Barta's rule for the t–J model on a graph of five sites and seven bonds

The bonds ⟨ij⟩ are 1–2, 1–3, 2–3, 2–4, 2–5, 3–4, 3–5. N electrons, at most one to a site, hop with amplitude −t and interact by Σ J(Sᵢ·Sⱼ − nᵢnⱼ/4). Does Barta's rule, that E₀ ≥ min Hψ/ψ for positive ψ, apply to the lowest level E₀ of the sector named? Enclose that level.
  (a) N = 4; t = −1; J = 4; Sᶻ = 0; even under the site swap (1 4)(2 3), odd under the site swap (1 4) and even under ↑ ↔ ↓
  (b) N = 4; t = −1 on 2–3 and 2 elsewhere; J = 2; Sᶻ = 0; even under the site swap (1 4)(2 3), odd under the site swap (1 4) and even under ↑ ↔ ↓
  (c) N = 4; t = −1; J = 2; Sᶻ = 0; even under the site swap (1 4)(2 3), odd under the site swap (1 4) and even under ↑ ↔ ↓

Bounds are rounded outwards (lower ones down, upper ones up). Percentages come from the rounded numbers as printed.

(a) Label an empty site 0, and order the creation operators by site, ↑ before ↓. A symmetry relabels them, and reordering gives a sign. The amplitudes (with their weights) are ψ₁ on ↑↑↓↓0 (4), ψ₂ on ↑↑↓0↓ (8), ψ₃ on ↑↑0↓↓ (8), ψ₄ on ↑↓↓↑0 (2), ψ₅ on ↑↓↓0↑ (4), ψ₆ on ↑↓0↑↓ (4). The weight w counts the configurations that share an amplitude, up to a sign. H is symmetric for the squared norm Σ wψ², and ⟨H⟩ = Σ wψ(Hψ)/Σ wψ². Now
  (Hψ)₁ = −4ψ₁ − 2ψ₃ + 4ψ₄
  (Hψ)₂ = −4ψ₂ + ψ₃ + 4ψ₅ + ψ₆
  (Hψ)₃ = −ψ₁ + ψ₂ − 3ψ₃ + ψ₅ + 2ψ₆
  (Hψ)₄ = 8ψ₁ − 8ψ₄ − 2ψ₆
  (Hψ)₅ = 8ψ₂ + 2ψ₃ − 8ψ₅
  (Hψ)₆ = 2ψ₂ + 4ψ₃ − ψ₄ − 5ψ₆
The rule needs every off-diagonal element of H to be negative or zero. Around ψ₃ → ψ₂ → ψ₅ → ψ₃ the elements are 1, 4, 2. An odd number are positive, and changing the signs of amplitudes keeps the elements' product. So they cannot all be made negative, and the rule does not apply.

For an upper bound, ψ = (−4, −2, −1, 8, 4, 2) has Hψ = (50, 25, 13, −100, −50, −26) and ⟨H⟩ = (−800 − 400 − 104 − 1600 − 800 − 208)/(64 + 32 + 8 + 128 + 64 + 16) = −163/13 ≤ −12.5384. Yet (3, 2, 1, 3, 2, 1) goes to (−2, 2, 0, −2, 2, 0), from which the rule would give the false E₀ ≥ −2/3.

Making every off-diagonal element negative can only lower E₀, as replacing ψ by |ψ| shows, and then the rule holds. That matrix maps (6, 5, 3, 12, 9, 5) to (−78, −64, −39, −154, −118, −59), so E₀ ≥ −118/9 ≥ −13.1112. Completing squares keeps the signs:
  ⟨ψ|H + 13|ψ⟩ = (2/5)(8ψ₁ + 5ψ₄ − 2ψ₆)² + (4/5)(8ψ₂ + 2ψ₃ + 5ψ₅)² + (4/65)(13ψ₁ − 10ψ₃ + 8ψ₆)² + (8/65)(13ψ₂ − 3ψ₃ + 5ψ₆)² + (4/247)(37ψ₃ + 38ψ₆)² + (900/19)ψ₃² ≥ 0,
so E₀ ≥ −13.

Hence −13 ≤ E₀ ≤ −12.5384, a gap of 10% of the trial energy's depth below the best unsymmetrized configuration (at −8). Numerically (uncertified) E₀ ≈ −12.5414, so the lower bound has over 99% of the slack.

(b) Now
  (Hψ)₁ = −2ψ₁ + 4ψ₃ + 2ψ₄
  (Hψ)₂ = −2ψ₂ − 2ψ₃ + 2ψ₅ − 2ψ₆
  (Hψ)₃ = 2ψ₁ − 2ψ₂ − 2ψ₃ − 2ψ₅ + ψ₆
  (Hψ)₄ = 4ψ₁ − 4ψ₄ + 4ψ₆
  (Hψ)₅ = 4ψ₂ − 4ψ₃ − 4ψ₅
  (Hψ)₆ = −4ψ₂ + 2ψ₃ + 2ψ₄ − 3ψ₆
Around ψ₃ → ψ₂ → ψ₅ → ψ₃ the elements are −2, 2, −4, so again the rule does not apply.

For an upper bound, ψ = (−6, −3, 4, 12, 6, −8) has Hψ = (52, 26, −34, −104, −52, 68) and ⟨H⟩ = (−1248 − 624 − 1088 − 2496 − 1248 − 2176)/(144 + 72 + 128 + 288 + 144 + 256) = −370/43 ≤ −8.6046. Yet (2, 2, 1, 3, 1, 1) goes to (6, −6, −3, 0, 0, −3), from which the rule would give the false E₀ ≥ −3.

With its off-diagonal elements made negative, H maps (3, 3, 3, 5, 4, 4) to (−28, −28, −30, −48, −40, −40), so E₀ ≥ −10. Better,
  ⟨ψ|H + 26/3|ψ⟩ = (4/21)(6ψ₁ + 7ψ₄ + 6ψ₆)² + (8/21)(6ψ₂ − 6ψ₃ + 7ψ₅)² + (8/273)(26ψ₁ + 21ψ₃ − 9ψ₆)² + (4/273)(52ψ₂ − 3ψ₃ − 21ψ₆)² + (1/663)(123ψ₃ + 68ψ₆)² + (191/51)ψ₃² ≥ 0,
so E₀ ≥ −26/3.

Hence −8.6667 ≤ E₀ ≤ −8.6046, a gap of 1.3% of the trial energy's depth below the best unsymmetrized configuration (at −4). Numerically E₀ ≈ −8.6056, so the lower bound has 98% of the slack.

(c) Now
  (Hψ)₁ = −2ψ₁ − 2ψ₃ + 2ψ₄
  (Hψ)₂ = −2ψ₂ + ψ₃ + 2ψ₅ + ψ₆
  (Hψ)₃ = −ψ₁ + ψ₂ − 2ψ₃ + ψ₅ + ψ₆
  (Hψ)₄ = 4ψ₁ − 4ψ₄ − 2ψ₆
  (Hψ)₅ = 4ψ₂ + 2ψ₃ − 4ψ₅
  (Hψ)₆ = 2ψ₂ + 2ψ₃ − ψ₄ − 3ψ₆
Around ψ₃ → ψ₂ → ψ₅ → ψ₃ the elements are 1, 2, 2, so again the rule does not apply.

For an upper bound, ψ = (−2, −1, −1, 4, 2, 2) has Hψ = (14, 7, 7, −28, −14, −14) and ⟨H⟩ = (−112 − 56 − 56 − 224 − 112 − 112)/(16 + 8 + 8 + 32 + 16 + 16) = −7. Yet (3, 2, 1, 3, 2, 1) goes to (−2, 2, 0, −2, 2, 0), from which the rule would give the false E₀ ≥ −2/3.

With its off-diagonal elements made negative, H maps (6, 6, 6, 11, 10, 8) to (−46, −46, −42, −84, −76, −59), so E₀ ≥ −23/3 ≥ −7.6667. Better,
  ⟨ψ|H + 7|ψ⟩ = (2/3)(4ψ₁ + 3ψ₄ − 2ψ₆)² + (4/3)(4ψ₂ + 2ψ₃ + 3ψ₅)² + (4/21)(7ψ₁ − 6ψ₃ + 4ψ₆)² + (8/21)(7ψ₂ − ψ₃ + 3ψ₆)² + (48/7)(2ψ₃ + ψ₆)² ≥ 0,
so E₀ ≥ −7. The bounds meet, so E₀ = −7.